An entropy bound for a polygonal well

A particle in the plane has H = −∇² + N² (ħ²/2m = 1), where N = max[|y − 4x|, |−3x − 2y|, |3x − 2y|]. Enclose its lowest energy E₀.

Bounds are rounded outwards (lower ones down, upper ones up). Percentage gaps come from the rounded numbers as printed.

Cut the polygon N ≤ 1 into triangles from the origin, which come in opposite pairs. Half of the polygon's sides are
  y − 4x = 1 from (−1/5, 1/5) to (−3/11, −1/11): area 2/55, |∇N|² = 17
  −3x − 2y = 1 from (−3/11, −1/11) to (0, −1/2): area 3/44, |∇N|² = 13
  3x − 2y = 1 from (0, −1/2) to (1/5, −1/5): area 1/20, |∇N|² = 13
So its area is A = 2(2/55 + 3/44 + 1/20) = 17/55, and |∇N|² has the mean μ = 2(34/55 + 39/44 + 13/20)/(17/55) = 237/17.

The logarithmic Sobolev inequality and Gibbs's principle give βE₀ ≥ 2 + ln(πβ/Z) for every β > 0, where Z = ∫exp(−βN²) = A/β. The best β makes the right side 2. The logarithmic Sobolev bound is E₀ ≥ 2√(π/A) = 2√(55π/17) = 2√935·√π/17 > 6.37.

A maximum exceeds an average, so N² ≥ (1/2)(y − 4x)² + (1/2)(−3x − 2y)² = 25x²/2 + 2xy + 5y²/2. With that oscillator's matrix M, E₀ ≥ √(tr M + 2√det M) = √(15 + 2√(121/4)) = √26 > 5.09, which is worse.

The state exp(−aN²/2) has the energy μa + 1/a. The best width of the trial state gives E₀ ≤ 2√μ = 2√(237/17) = 2√4029/17 < 7.47.

So 6.37 ≤ E₀ ≤ 7.47, a gap of 15% of the upper bound. A grid gives about 6.65 (uncertified).